Choosing moments to bound the energy of a six-site cluster with nine bonds in the Hubbard model

The six sites have one orbital each, and the nine bonds are 1–2–3–4–5–6, 2–4, 2–6, 3–5 and 4–6. The Hamiltonian is H = −t Σ hᵢⱼ + U Σ nᵢ↑nᵢ↓, where hᵢⱼ = Σσ (c†ᵢσ cⱼσ + h.c.) hops along a bond. Here t = 1 and U = 8, so energies are in units of t.

E₀ is the lowest energy of this finite lattice model with three electrons. Which of 12 families of constraints raise a lower bound on it most?

Bounds are rounded outwards (lower ones down, upper ones up). Unless stated otherwise, gaps and percentages come from the printed numbers.

The one-electron levels are −3.2948, −0.7347, 0, 0.5975, 1.2927 and 2.1392, so three free electrons leave an open shell, with one in the orbital at −0.7347, at a total of −7.32. With the interaction, the best determinant found gives E₀ ≤ −5.24629, and a numerical eigenvector of spin 1/2 over 90 determinants gives E₀ ≤ −6.12462. Their difference, 0.87833, serves as the correlation energy.

A ground state chosen with total Sᶻ = ½ makes the matrix ⟨A†B⟩ positive semidefinite for A, B in any list of operators, and has ⟨A†(Σnᵢ − 3)⟩ = ⟨A†(Sᶻ − ½)⟩ = 0, so the least ⟨H⟩ under these conditions is a lower bound. The first list has 1, cᵢσ, nᵢ, nᵢ↑nᵢ↓, cᵢ↑cᵢ↓, the spins Sᵢ and their adjoints. Operators that lead to an impossible sector are set to annihilate the state. Averaging over the symmetry (3↔6) leaves 155 unknown moments, and the bound is −7.32429, which up to rounding is no better than dropping the interaction. No state has the optimal moments found. They make site 4 empty, single and double with probabilities p₀ = 0.452, p₁ = 0.548 and p₂ = 0.000, for which Cauchy–Schwarz limits √(⟨h₂₄⟩² + ⟨h₃₄⟩² + ⟨h₄₅⟩² + ⟨h₄₆⟩²) to √(8p₁)(√p₀ + √p₂) = 1.41, yet they have √(0.777² + 0.882² + 0.967² + 0.882²) = 1.76.

At site 3 the equations of motion are
  [c₃↑, H] = −c₂↑ − c₄↑ − c₅↑ + 8n₃↓c₃↑,
  [n₃↓c₃↑, H] = 8n₃↓c₃↑ − (n₃↓c₂↑ − S⁻₃c₂↓ + c†₂↓c₃↑c₃↓) − (n₃↓c₄↑ − S⁻₃c₄↓ + c†₄↓c₃↑c₃↓) − (n₃↓c₅↑ − S⁻₃c₅↓ + c†₅↓c₃↑c₃↓).
They suggest some of these 12 candidates, each taken together with adjoints, spin-rotated images and i ↔ j:
- Hubbard operators: nᵢ↓cᵢ↑ on the 6 sites
- bond hops: c†ᵢσ cⱼσ′ on the 9 bonds
- bond pairs: cᵢσ cⱼσ′ on the 9 bonds
- spin-dressed electrons: Sᶻᵢcⱼ↑ + S⁻ᵢcⱼ↓ on the 9 bonds
- charge-dressed electrons: nᵢcⱼ↑ on the 9 bonds
- pair-dressed holes: c†ⱼ↓cᵢ↑cᵢ↓ on the 9 bonds
- spin-3/2 operators: S⁺ᵢcⱼ↓ on the 9 bonds
- spin-dressed Hubbard operators: Sᶻᵢ(nⱼ↓ − ½)cⱼ↑ + S⁻ᵢ(nⱼ↑ − ½)cⱼ↓ on the 9 bonds
- distant spin dressings: Sᶻᵢcₖ↑ + S⁻ᵢcₖ↓ on the 5 pairs i, k two bonds apart
- distant pair dressings: c†ₖ↓cᵢ↑cᵢ↓ on the 5 pairs i, k two bonds apart
- two-site density matrices: ρ ⪰ 0 on the 9 bonds
- three-site density matrices: ρ ⪰ 0 on the 13 connected triples

Each round tries every candidate left. The table gives the share of the remaining gap that it closes, and the best is kept. A row ends when its family is kept. We stop after four rounds. Figures for sets whose bounds aren't printed use unrounded values.

candidate | round 1 | round 2 | round 3 | round 4
Hubbard operators | 83% | 81%
bond hops | 76% | 73% | 58% | 20%
bond pairs | 11% | 28% | 33% | 1%
spin-dressed electrons | 0% | 29% | 81%
charge-dressed electrons | 4% | 40% | 66% | 79%
pair-dressed holes | 66% | 79% | 49% | 51%
spin-3/2 operators | 0% | 16% | 37% | 63%
spin-dressed Hubbard operators | 0% | 47% | 57% | 60%
distant spin dressings | 0% | 9% | 58% | 58%
distant pair dressings | 13% | 31% | 34% | 27%
two-site density matrices | 40% | 0% | 0% | 0%
three-site density matrices | 85%

round | added | moments | largest block | seconds for the kept set | E₀ ≥ | gap/correlation energy
1 | three-site density matrices | 1491 | 14 | 7.3 | −6.30356 | 20%
2 | Hubbard operators | 1497 | 14 | 8.6 | −6.15801 | 3.8%
3 | spin-dressed electrons | 1593 | 22 | 9.4 | −6.13105 | 0.73%
4 | charge-dressed electrons | 1806 | 34 | 14 | −6.12597 | 0.15%

The spin-dressed Hubbard operators work together with the three-site density matrices: they raise the bound by under 0.001 in round 1, but by 0.083 in round 2. Once the three-site density matrices are in, the gain from Hubbard operators falls from 0.996 to 0.14555. Leaving one family out of the final set multiplies its gap by 12 (three-site density matrices), 45 (Hubbard operators), 8.4 (spin-dressed electrons) and 4.8 (charge-dressed electrons).

Here are some uncertified moments of the optima found, beside the symmetry-averaged trial state's.

moment | round 1 | round 2 | round 4 | trial state
⟨n₁⟩ | 0.634 | 0.704 | 0.727 | 0.729
⟨n₂⟩ | 0.536 | 0.512 | 0.501 | 0.500
⟨n₃⟩ | 0.419 | 0.404 | 0.401 | 0.401
⟨n₄⟩ | 0.494 | 0.494 | 0.501 | 0.502
⟨n₅⟩ | 0.498 | 0.481 | 0.467 | 0.466
⟨n₁↑n₁↓⟩ | 0.001 | 0.001 | 0.001 | 0.001
⟨n₂↑n₂↓⟩ | 0.012 | 0.014 | 0.016 | 0.016
⟨n₃↑n₃↓⟩ | 0.006 | 0.008 | 0.009 | 0.009
⟨n₄↑n₄↓⟩ | 0.017 | 0.020 | 0.020 | 0.020
⟨n₅↑n₅↓⟩ | 0.008 | 0.011 | 0.013 | 0.013
⟨h₁₂⟩ | 0.800 | 0.799 | 0.792 | 0.792
⟨h₂₃⟩ | 0.652 | 0.617 | 0.606 | 0.605
⟨h₂₄⟩ | 0.662 | 0.656 | 0.664 | 0.664
⟨h₃₄⟩ | 0.796 | 0.813 | 0.827 | 0.827
⟨h₃₅⟩ | 0.758 | 0.759 | 0.756 | 0.757
⟨S₁·S₂⟩ | −0.020 | −0.021 | −0.025 | −0.025
⟨S₂·S₃⟩ | −0.034 | −0.041 | −0.045 | −0.045
⟨S₂·S₄⟩ | −0.068 | −0.066 | −0.064 | −0.064
⟨S₃·S₄⟩ | −0.094 | −0.090 | −0.091 | −0.091

The mean occupations per one-electron orbital, each rounded on its own, are:

level | round 1 | round 2 | round 4 | trial state
−3.2948 | 1.870 | 1.852 | 1.861 | 1.862
−0.7347 | 0.922 | 0.952 | 0.949 | 0.949
0.0000 | 0.098 | 0.062 | 0.042 | 0.041
0.5975 | 0.039 | 0.073 | 0.077 | 0.076
1.2927 | 0.059 | 0.045 | 0.043 | 0.043
2.1392 | 0.012 | 0.015 | 0.028 | 0.028

With the multipliers checked in interval arithmetic, the families kept give −6.12597 ≤ E₀ ≤ −6.12462. For other values of U, here is the bracket with the first list and Hubbard operators, and the share of it that one more family closes.

U | −8 | −2 | 1 | 2 | 4 | 16
E₀ ≤ | −12.183 | −8.080 | −7.050 | −6.830 | −6.505 | −5.784
E₀ ≥ | −13.042 | −8.179 | −7.064 | −6.870 | −6.607 | −6.117
bond hops | 24% | 48% | 50% | 44% | 38% | 36%
bond pairs | 0% | 0% | 0% | 1% | 2% | 2%
spin-dressed electrons | 24% | 48% | 59% | 59% | 62% | 72%
charge-dressed electrons | 46% | 63% | 65% | 62% | 60% | 64%
pair-dressed holes | 37% | 53% | 50% | 46% | 41% | 30%
spin-3/2 operators | 33% | 46% | 48% | 44% | 40% | 26%
spin-dressed Hubbard operators | 15% | 29% | 37% | 37% | 42% | 62%
distant spin dressings | 12% | 26% | 39% | 42% | 46% | 32%
distant pair dressings | 22% | 35% | 27% | 25% | 24% | 12%
two-site density matrices | 29% | 44% | 48% | 46% | 45% | 37%
three-site density matrices | 78% | 86% | 89% | 88% | 86% | 82%